Free energy of a four-state model with exclusions on the square lattice

Each site of the infinite square lattice is in one of the states a, b, c, d. Nearest neighbours may not form the pair cd, in either order. The states have activities (1, 3, 1, 1). Bound κ = lim Z^(1/N), where Z sums these weights on a rectangle of N sites with free boundaries. The free energy per site is −kT ln κ.

Bounds are rounded outwards (lower ones down, upper ones up), and the gaps between them come from the printed numbers.

Let λₙ and μₙ be the growth factors of Z per row on an open strip and on a cylinder, with rows of n sites. Building Z column by column instead uses a matrix S that is symmetric, because the weights are mirror symmetric. Rayleigh's principle for S, with half of a strip as trial vector, gives κ^(n−m) ≥ λₙ/λₘ for odd m < n, and tr Sⁿ gives κⁿ ≤ μₙ for even n (Calkin–Wilf).

Each growth factor is the top eigenvalue of a transfer matrix T. Rows equivalent under spatial symmetry or exchanging c with d form one class, as do those joined by a slash, which continue alike. Entry (i, j) sums the weights of all rows of class j that can follow one of class i. Rows that are forbidden, or that nothing can follow, are left out.

Strip of 1, on a, b, c: T = [1 3 2; 1 3 2; 1 3 1] has the characteristic factor x² − 5x − 4, so λ₁ = (5 + √41)/2 ≈ 5.7016.
Strip of 2, on aa/ab/bb, ac/bc, cc: T = [16 16 2; 16 12 1; 16 8 1] has the characteristic factor x³ − 29x² − 76x + 64, so λ₂ ≈ 31.359. Closing it changes nothing, so μ₂ = λ₂.
Strip of 3, on aaa/aab/aba/abb/bab/bbb, aac/abc/bac/bbc, aca/acb/bcb, acc/bcc, cac/cbc, cad/cbd, ccc: T = [64 64 32 16 8 8 2; 64 48 32 12 4 4 1; 64 64 16 8 8 8 1; 64 48 16 8 4 4 1; 64 32 32 8 4 0 1; 64 32 32 8 0 4 0; 64 32 16 8 4 0 1] maps (52, 45, 46, 40, 39, 39, 35) to (9014, 7787, 7923, 6891, 6751, 6716, 6015), so 6015/35 ≤ λ₃ ≤ 9014/52. Numerically, λ₃ ≈ 172.96.
Cylinder of 3, on aaa/aab/abb/bbb, aac/abc/bbc, acc/bcc, ccc: T = [64 96 24 2; 64 80 16 1; 64 64 12 1; 64 48 12 1] maps (48, 42, 37, 33) to (8058, 7057, 6237, 5565), so 8058/48 ≤ μ₃ ≤ 5565/33. Numerically, μ₃ ≈ 168.02.
Strip of 4, on aaaa/aaab/aaba/aabb/abab/abba/abbb/baab/babb/bbbb, aaac/aabc/abac/abbc/baac/babc/bbac/bbbc, aaca/aacb/abca/abcb/acab/acbb/bacb/bbcb, aacc/abcc/bacc/bbcc, acac/acbc/bcac/bcbc, acad/acbd/bcad/bcbd, acca/accb/bccb, accc/bccc, caac/cabc/cbbc, caad/cabd/cbbd, cacc/cbcc, cadd/cbdd, cccc: T = [256 256 256 64 64 64 32 16 32 32 16 16 2; 256 192 256 48 48 48 32 12 16 16 8 8 1; 256 256 192 48 48 48 16 8 32 32 12 12 1; 256 192 192 48 32 32 16 8 16 16 8 8 1; 256 192 192 32 48 32 16 8 16 16 8 4 1; 256 192 192 32 32 48 16 4 16 16 4 8 0; 256 256 128 32 32 32 16 8 32 32 8 8 1; 256 192 128 32 32 16 16 8 16 16 8 4 1; 256 128 256 32 32 32 32 8 16 0 8 0 1; 256 128 256 32 32 32 32 8 0 16 0 8 0; 256 128 192 32 32 16 16 8 16 0 8 0 1; 256 128 192 32 16 32 16 4 0 16 0 8 0; 256 128 128 32 32 0 16 8 16 0 8 0 1] maps (59, 51, 52, 45, 45, 45, 46, 40, 44, 44, 39, 39, 35) to (56358, 48707, 49467, 43043, 42887, 42692, 43667, 38119, 42107, 42072, 37323, 37128, 33275), so 42692/45 ≤ λ₄ ≤ 37323/39. Numerically, λ₄ ≈ 953.80.
Cylinder of 4, on aaaa/aaab/aabb/abab/abbb/bbbb, aaac/aabc/abac/abbc/abcb/bbbc, aacc/abcc/bbcc, acac/acbc/bcbc, acad/acbd/bcbd, accc/bccc, cccc: T = [256 512 128 64 64 32 2; 256 448 96 48 48 20 1; 256 384 80 32 32 16 1; 256 384 64 48 32 16 1; 256 384 64 32 48 8 0; 256 320 64 32 16 16 1; 256 256 64 32 0 16 1] maps (26, 23, 20, 20, 20, 18, 16) to (24160, 21176, 18672, 18672, 18512, 16560, 14768), so 16560/18 ≤ μ₄ ≤ 18672/20. Numerically, μ₄ ≈ 925.37.

Each eigenvalue lies between a Rayleigh quotient and the largest ratio (Tv)ᵢ/vᵢ of a positive vector (Collatz–Wielandt), and what follows uses those enclosures unrounded, or the exact values. The table takes the best m, and gives the least gap so far in ln κ over the estimated entropy, Δ ≈ 1.07 per site. The time at n = 5 includes finding μ₅.
n | m | κ ≥ | κ ≤ | gap/Δ | time
2 | 1 | 5.4999 | 5.5999 | 1.7% | <0.01 s
3 | 1 | 5.5078 | – | 1.5% | <0.01 s
4 | 3 | 5.51444 | 5.51542 | 0.017% | <0.01 s
5 | 3 | 5.51449 | – | 0.016% | 0.02 s
6 | 5 | 5.514540 | 5.514556 | 0.00027% | 0.08 s
7 | 5 | 5.514541 | – | 0.00025% | 0.08 s
8 | 7 | 5.51454129 | 5.51454162 | 5.6×10⁻⁶% | 1 s
9 | 7 | 5.51454130 | – | 5.4×10⁻⁶% | 2 s

Parity matters here: λ₃/λ₂ = 5.5157 exceeds κ. The trial vector may also weight the states a, b, c, d along each side of the strip: (8, 8, 7, 7) lifts √(λ₃/λ₁) from 5.507836 to 5.514530, and (3, 2, 2, 2) lifts √(λ₅/λ₃) from 5.51449874 to 5.51454097.

Altogether 5.51454130 ≤ κ ≤ 5.51454162, so 1.707388476 ≤ ln κ ≤ 1.707388535. With all weights raised to the powers 1 ∓ 0.001, μ₈ gives κ ≤ 5.51103453 and κ ≤ 5.51805236. As ln κ is convex in that power, chords to κ ≥ 5.51454130 bound its slope, the mean log weight per site: 0.63611 ≤ ⟨ln w⟩ ≤ 0.63649. So the entropy has 1.07089 ≤ ln κ − ⟨ln w⟩ ≤ 1.07128.